Bose–Hubbard model on the sawtooth chain at filling 1/4

Each site of the infinite sawtooth chain (a base chain of A sites, with a tip B joined to both ends of each base bond) holds any number of bosons, n = b†b. An A site (1/2 of all) has 2 tip bonds and 2 base bonds, and a B site has 2 tip bonds.
H = −Σ_tip K_ij − 2 Σ_base K_ij + Σ u_i, with K_ij = b_i†b_j + h.c. and u = 6n(n − 1).
Bound e, the lowest energy per site at mean density ⟨n⟩ = 1/4.

Bounds and percentage ranges are rounded outwards (lower ends down, upper ends up). Gaps and other percentages come from the printed numbers.

Anderson's bound writes H as a sum of overlapping cluster Hamiltonians h, each at least its lowest level. A chemical potential handles the density: replacing u by v = u + 3.5n shifts e by 0.875. Each h conserves N = Σ n, so small N can be diagonalized (levels at or near the minimum are rounded down, to certified floors). For the tail of large N, h is bounded by a sum of one-site floors, since ±K_ij ≤ n_i + n_j.
A tip bond, from A to B, has h = −K₁₂ + (1/6)v₁ + ½v₂. On |0, 2⟩, |1, 1⟩, |2, 0⟩ it is [19/2, −√2, 0; −√2, 7/3, −√2; 0, −√2, 19/6]. For N = 0…2 the lowest levels are 0, 0.009, 1.118. For whole n the floor is n² − (17/12)n ≥ n − 17/12 on A and 3n² − 2.25n ≥ n − 0.25 on B, so h ≥ N − 5/3, which is at least 0.3333 from N = 2 on.
A base bond has h = −2K₁₂ + (1/3)(v₁ + v₂). On |1, 1⟩, |2, 0⟩ (symmetrized) it is [7/3, −4; −4, 19/3]. For N = 0…2 the lowest levels are 0, −0.8334, −0.139. For whole n the floor is 2n² − (17/6)n ≥ 3n − 23/6 on each end, so h ≥ 3N − 23/3, which is at least 1.3333 from N = 3 on.
So e ≥ −0.875 + 0 + 1/2 × (−0.8334) ≥ −1.292.

For the star of bonds around an A site, let h be 0.59u + 2.09n at the centre, plus the mean of u + 3.17n − 2K over its 2 tip neighbours, plus the mean of 0.41u + 1.08n − 2K over its 2 base neighbours. For N = 0…5 the lowest levels are 0, −0.5932, −0.5924, −0.069, 1.03, 2.733. For whole n the floor is 3.54n² − 5.45n ≥ 2n − 3.91 on the centre, 3n² − 2.415n ≥ 2n − 1.415 on each of 2 tips and 1.23n² − 1.69n ≥ 2n − 2.46 on each of 2 tips, so h ≥ 2N − 11.66, which is at least 0.34 from N = 6 on. The stars add up to H with u replaced by u + 3.17n, so e ≥ −0.7925 + 1/2 × (−0.5932) ≥ −1.090.

Trial states bound e from above. The best Gutzwiller product of one-site states that was found has probabilities P(0), P(1), … ≈ 0.640, 0.343, 0.017, <0.001, … with |⟨b⟩| = 0.58 on A, and 0.878, 0.121, 0.001, <0.001, … with |⟨b⟩| = 0.34 on B. From its unrounded amplitudes, on-site energy 0.1094 and hopping −1.0649 give e ≤ −0.955. Products of clusters of 2 and 1 sites, holding 1/2 of the base bonds, give −0.968. Matrix-product states of bond dimension 2, 4, 8 and 12 give −1.019, −1.026, −1.027 and −1.027.

In the table, a cluster's bonds first have equal weights within a class, each with its share of its ends. Then each u, n and bond gets its own weight. The chemical potential is optimized for every entry. Sectors up to the listed N (lower for a row's smaller clusters) are certified one by one, on symmetric states, which hold the lowest level by Perron–Frobenius. A double star is a bond and every bond that touches it. A star's rim is the bonds among its tips. 'With all neighbours' adds every adjacent site, and all bonds among them. A ball of radius 2 has the sites within two steps of one, and their bonds. Gaps from the reweighted bounds to −1.027 are relative to T = 1.10, the size of the hopping energy in the matrix-product state.
clusters | sites | N ≤ | states in the largest sector | e ≥ (equal) | e ≥ (reweighted) | gap | seconds
bonds | 2, 2 | 24 | 25 | −1.289 | −1.208 | 16% | 0.3
triangles | 3 | 5 | 12 | −1.208 | −1.208 | 16% | 0.08
stars | 5, 3 | 8 | 175 | −1.111 | −1.090 | 5.7% | 0.5
stars with their rims | 5, 3 | 8 | 255 | −1.142 | −1.089 | 5.6% | 0.5
double stars | 5, 7 | 10 | 4032 | −1.089 | −1.073 | 4.2% | 1
triangles with all neighbours | 7 | 10 | 4032 | −1.085 | −1.073 | 4.2% | 0.6
bonds with all neighbours | 5, 7 | 10 | 4032 | −1.091 | −1.073 | 4.2% | 0.9
balls of radius 2 | 9, 7 | 13 | 101850 | −1.074 | −1.053 | 2.4% | 24

Once averaged over the lattice's symmetries, a state has the same ⟨n⟩, ⟨u⟩ and ⟨K⟩ throughout each class, and reweighting exploits that. The optimum of the equally weighted balls of radius 2 has these uncertified averages (leaving out a cluster whose bonds' best weights are nearly 0, where any missing share lies):
part | averages | its best share of the class's u or K
α: 1 A site of degree 4 | ⟨n⟩ = 0.36, ⟨u⟩ = 0.12 | 0.37
β: 2 B sites of degree 2 | ⟨n⟩ = 0.09, ⟨u⟩ = 0.004 | 0.70
γ: 2 A sites of degree 4 | ⟨n⟩ = 0.39, ⟨u⟩ = 0.10 | 0.51
δ: 2 B sites of degree 2 | ⟨n⟩ = 0.10, ⟨u⟩ = 0.003 | 0.29
ε: 2 A sites of degree 2 | ⟨n⟩ = 0.39, ⟨u⟩ = 0.07 | 0.11
2 tip bonds α–β | ⟨K⟩ = 0.35 | 0.43
2 base bonds α–γ | ⟨K⟩ = 0.67 | 0.69
2 tip bonds β–γ | ⟨K⟩ = 0.37 | 0.26
2 tip bonds γ–δ | ⟨K⟩ = 0.39 | 0.30
2 base bonds γ–ε | ⟨K⟩ = 0.75 | 0.31
2 tip bonds δ–ε | ⟨K⟩ = 0.39 | 0.01
After reweighting, ⟨u⟩ = 0.13 on A sites, ⟨u⟩ = 0.005 on B sites, ⟨K⟩ = 0.39 on tip bonds and ⟨K⟩ = 0.73 on base bonds. Leaving the weights of n, of u or of the bonds unoptimized gives −1.065, −1.065 or −1.069. With all weights free, also making equivalent sites agree on every P(n) up to n = 4 adds nothing visible. Thus −1.053 ≤ e ≤ −1.027, and the Gutzwiller bound is too high by 6.5% to 9.0% of T.

With the hopping scaled by s, using reweighted triangles with all neighbours:
s | e ≥ | Gutzwiller e ≤ | its largest |⟨b⟩|
1/4 | −0.253 | −0.211 | 0.51
1/2 | −0.518 | −0.444 | 0.54
3/4 | −0.792 | −0.694 | 0.56
5/4 | −1.358 | −1.225 | 0.59
3/2 | −1.646 | −1.501 | 0.60
2 | −2.230 | −2.066 | 0.61
As e is concave in s, the true hopping energy at s = 1 is at least (−2.23 + 1.027)/1 = −1.203 and at most (−1.027 + 0.253)/0.75 = −1.032.